Three electrons in a triple well, in one dimension

Three electrons (ħ = m = 1) move in the continuum on the whole line, in the potential v(x) = −6 exp(−(x + 2)²) − 6 exp(−x²) − 6 exp(−(x − 2)²). They have the softened Coulomb repulsion w(r) = 2/√(r² + 0.25). E is the lowest doublet, and E′ the lowest quartet.

Bounds, including those on v, orbital energies and Onsager's cost, are rounded outwards (lower ones down, upper ones up). Gaps and the percentage recovered come from the printed numbers.

Cutting the line at ±6 with Neumann conditions can only lower E, and v ≥ −0.001 outside. With one, two or three electrons out there, their repulsion dropped and the rest bounded as below, the energy is at least −9.318 − 0.001 = −9.319, −5.255 − 2 × 0.001 = −5.257 or −3 × 0.001 = −0.003. So a lower bound for |x| < 6 holds on the whole line, up to −9.319.

Inside the cuts, orbitals 1 to 5 have energies of at least −5.255, −4.858, −4.519, −3.098, −2.162. Dropping w gives E ≥ −2 × 5.255 − 4.858 = −15.368.

Onsager: w is positive definite, so the three electrons with countercharges 0.8, 0.9 and 0.8 at −2, 0 and 2 have energy ≥ 0, self-terms included. In place of their repulsion, v gains 0.8w(|x + 2|) + 0.9w(|x|) + 0.8w(|x − 2|), at a cost of ½(3 + 0.8² + 0.9² + 0.8²)w(0) + 1.44w(2) + 0.64w(4) ≤ 11.895. The new levels inside the cuts give E ≥ −2 × 1.117 − 0.947 − 11.895 = −15.076, recovering 9% of w's effect (about 3.38).

A preliminary trial state gives E ≤ −11.99. Bazley's inequality w ≥ P[P(w + c)⁻¹P]⁻¹P − c holds for any projection P and shift c > 0. If P keeps the orbital products with energy under the cutoff −11.99 + 3c, all others stay at or above −11.99, and a finite matrix gives the bound. Projected singly, the pairs in the orbitals (1,1,2), even or odd under exchange, would trade means for harmonic means:
pair | number | ⟨w⟩ | 1/⟨1/(w + 0.7)⟩ − 0.7
(1,1) even | 1 | 2.041 | 1.637
(1,2) odd | 1.5 | 1.420 − 0.465 ≈ 0.955 | 0.862
(1,2) even | 0.5 | 1.420 + 0.465 ≈ 1.885 | 1.541
First order is about −15.368 + 2.041 + 1.5 × 0.955 + 0.5 × 1.885 ≈ −10.952. The cutoff −9.89 keeps 52 doublets and gives −11.996. The best trial state's main configurations in the first eight orbitals have these uncertified weights.
orbitals | energy | in that matrix's lowest state | in the best trial state
(1,1,2) | −2 × 5.255 − 4.858 = −15.368 | 0.5277 | 0.5243
(1,2,3) | −5.255 − 4.858 − 4.519 = −14.632 | 0.3180 | 0.3173
(2,3,3) | −4.858 − 2 × 4.519 = −13.896 | 0.0942 | 0.0967
(1,1,4) | −2 × 5.255 − 3.098 = −13.608 | 0.0239 | 0.0239
(1,3,4) | −5.255 − 4.519 − 3.098 = −12.872 | 0.0152 | 0.0150
(1,2,5) | −5.255 − 4.858 − 2.162 = −12.275 | 0.0106 | 0.0106
(3,3,4) | −2 × 4.519 − 3.098 = −12.136 | 0.0050 | 0.0057
all others | – | 0.0054 | 0.0065

Rayleigh–Ritz with walls at ±6 gives upper bounds, and gaps are relative to w's effect, 3.38.
c | cutoff | Neumann states | lower | upper | gap | time
0.7 | −9.89 | 52 | −11.9958 | −11.9893 | 0.19% | 50 ms
1.5 | −7.49 | 137 | −11.9929 | −11.9910 | 0.056% | 70 ms
3 | −2.99 | 440 | −11.99192 | −11.99145 | 0.014% | 0.18 s
5 | 3.01 | 1157 | −11.99169 | −11.99155 | 0.0041% | 0.90 s
With fewer states, Neumann cuts at ±3 give −12.315 inside and −11.699 outside, and walls there give −11.712. Neumann cuts at ±4 give −11.994 inside and −9.428 outside, and walls there give −11.989. Altogether −11.99169 ≤ E ≤ −11.99155.

The same method encloses the other state.
state | bound without w (inside the cuts) | main orbitals and weight | lower | upper | minus E
lowest quartet | −14.632 | (1,2,3), 95% | −11.858952 | −11.858887 | [0.132598, 0.132803]

Other repulsions give:
w | E | E′ − E
0.2/√(r² + 0.25) | [−14.94149, −14.94128] | [0.59991, 0.60015]
0.5/√(r² + 0.25) | [−14.35926, −14.35860] | [0.44565, 0.44637]
1/√(r² + 0.25) | [−13.49827, −13.49740] | [0.28392, 0.28493]
3/√(r² + 0.25) | [−10.62144, −10.62123] | [0.06917, 0.06953]